One qubit and three modes with tilted, transverse and quadrature coupling

With Pauli matrices X, Y, Z and untruncated oscillators a, b and c, in units of a's quantum,
H = 0.5Z + a†a + 2b†b + 0.5c†c + (0.8X + 0.4Z)(a + a†) + 0.4X(b + b†) + [iYc† + h.c.].
Bound the ground energy E from below, by sums of squares and by constraints on the ground state's moments.

Bounds are rounded outwards (lower ones down, upper ones up). Gaps and percentages come from the printed numbers, unless stated otherwise.

H is real. A Ritz state with up to 16 quanta gives E ≤ −2.16283, which is S ≈ 1.66 below the uncoupled level at −0.500. Dropping the squares A†A with A = 0.8X + 0.4Z + a, 2A†A with A = 0.2X + b and 0.5A†A with A = 2iY + c leaves −2.88 + 0.5Z, so E ≥ −3.3800, a gap of 0.73 S.

Any other squares A†A may be dropped too, if what remains acts on the qubit alone. Letting A combine a, a†, b, b†, c, c† and qubit operators of the same symmetry gives −2.9411, closing 36% of that gap. Further terms in A, the best pair first, with the runners-up in brackets:
Zc and Zc†: −2.3567, 84% closed (in their place, the pair with Za would reach about −2.4480 and that with Xa −2.7760).
iYa and iYa†: −2.2317, 94% closed (in their place, the pair with Xc would reach about −2.2440 and that with Xa −2.2979).
Za and Za†: −2.2262, 95% closed (in their place, the pair with Xc would reach about −2.2286 and that with iYc −2.2286).
Xc and Xc†: −2.2208, 95% closed (in their place, the pair with iYc would reach about −2.2209 and that with Xa −2.2258).

Pruned and rounded, such a certificate is H = R + Σ Qᵢⱼvᵢ†vⱼ, with Q positive semidefinite and given by its lower triangle:
v = (X, iY, a, a†, b, iYa, iYa†, Zc, Zc†),
Q = [2.111; −0.25, 0.07; 0.45, −0.049, 0.486; 0.35, −0.049, 0.029, 0.068; 0.4, 0, 0, 0, 2; −0.242, −0.024, −0.413, 0.011, 0, 0.427; −0.158, 0.024, 0.011, −0.034, 0, −0.029, 0.019; 0.796, −0.06, 0.027, 0.15, 0, −0.007, −0.076, 0.414; −0.204, 0.06, −0.15, −0.027, 0, 0.076, 0.007, 0, 0.086].
Expanding reproduces H's terms with oscillators, for example:
Xa: 0.45 + 0.35 = 0.8
Za: 0.242 + 0.158 = 0.4
Xb: 0.4
iYc: −0.796 − 0.204 = −1
a†a: 0.486 + 0.068 + 0.427 + 0.019 = 1
b†b: 2
c†c: 0.414 + 0.086 = 0.5
a: −0.024 + 0.024 = 0
iYa: 0.049 − 0.049 = 0
Xc: −0.06 + 0.06 = 0
What remains is R = −2.354, so E ≥ −2.354. This short version closes 84% of the first gap.

Allowing every A that is linear in the oscillators is the same as minimizing ⟨H⟩ over moments of degree 2 with all ⟨A†A⟩ ≥ 0, and gives −2.2203. An eigenstate also has ⟨[H, O]⟩ = 0, which that optimum violates. Of the most violated cases, these four gain most, with shares from unrounded bounds:
[H, iYc] = 1 + Xc − 0.5iYc + 0.8(Xac + Xa†c − Zbc − Zb†c) − 1.6(Zac + Za†c) has the mean −0.28. Imposed alone, it closes 57% of what is left.
[H, Xa] = −0.8 + 0.4iY − Xa + iYa + 0.8i(Ya² + Ya†a) − 2(Zac − Zc†a) has the mean 0.053. Imposed alone, it closes under 1% of what is left.
[H, Xc] = Z − 0.5Xc + iYc + 0.8i(Yac + Ya†c) − 2(Zc² − Zc†c) has the mean −0.18. Imposed alone, it closes under 1% of what is left.
[H, Za] = −0.4 − 0.8iY − Za − 1.6i(Ya² + Ya†a) − 0.8i(Yab + Yb†a) + 2(Xac − Xc†a) has the mean 0.021. Imposed alone, it closes under 1% of what is left.
A ground state has ⟨O†[H, O]⟩ ≥ 0 as well, since O cannot lower its energy. The cases that limit the fourth moments are
O = a²: ⟨1.6Xa†²a + 0.8Za†²a + 2a†²a²⟩ ≤ 0.
O = ab: ⟨0.4(Xa†b†a + Za†b†b) + 0.8Xa†b†b + 3a†b†ab⟩ ≤ 0.
O = ac: ⟨iYa†c†a + 0.8Xa†c†c + 0.4Za†c†c + 1.5a†c†ac⟩ ≤ 0.
O = b²: ⟨0.8Xb†²b + 4b†²b²⟩ ≤ 0.
O = bc: ⟨iYb†c†b + 0.4Xb†c†c + 2.5b†c†bc⟩ ≤ 0.
O = c²: ⟨2iYc†²c + c†²c²⟩ ≤ 0.

In the table O runs over the products whose commutator fits the degree, and ⟨Oᵢ†[H, Oⱼ]⟩ is a positive matrix.
constraints | moments | lower bound | gap/S | time
degree 2: squares | 59 | −2.2203 | 0.035 | 10 ms
and [H, O] | 59 | −2.1750 | 0.0073 | 20 ms
and O†[H, O] | 59 | −2.1750 | 0.0073 | 30 ms
degree 4: squares alone | 429 | −2.2203 | 0.035 | 0.3 s
and O†[H, O] for O = a², ab, ac, b², bc, c² | 429 | −2.1724 | 0.0058 | 0.2 s
and [H, O] | 429 | −2.1653 | 0.0015 | 0.3 s
and O†[H, O] | 429 | −2.16311 | 1.7e-4 | 0.6 s
Squares of degree 4 alone gain nothing, as their quartic terms cannot cancel. The solver's residuals are bounded with the ground state's ‖aᵏψ‖ ≤ 1.2ᵏ, ‖bᵏψ‖ ≤ 0.2ᵏ and ‖cᵏψ‖ ≤ 2ᵏ, which follow from taking those powers for O. Maximizing ⟨H⟩ under the last row's constraints gives E ≤ −2.1608 with no trial state.

With ⟨H⟩ held below the Ritz bound, the sixth row encloses these moments of the equal mixture of ground states:
moment | first row's optimum (uncertified) | proved
⟨Z⟩ | −0.196 | [−0.17, −0.14]
⟨Xa⟩ | −0.162 | [−0.134, −0.123]
⟨Za⟩ | −0.098 | [−0.079, −0.070]
⟨Xb⟩ | −0.055 | [−0.051, −0.048]
⟨iYc⟩ | 1.773 | [1.77, 1.83]
⟨a²⟩ | 0.169 | [0.12, 0.14]
⟨a†a⟩ | 0.081 | [0.038, 0.048]
⟨b†b⟩ | 0.005 | [0.003, 0.005]
⟨c†c⟩ | 3.429 | [3.47, 3.65]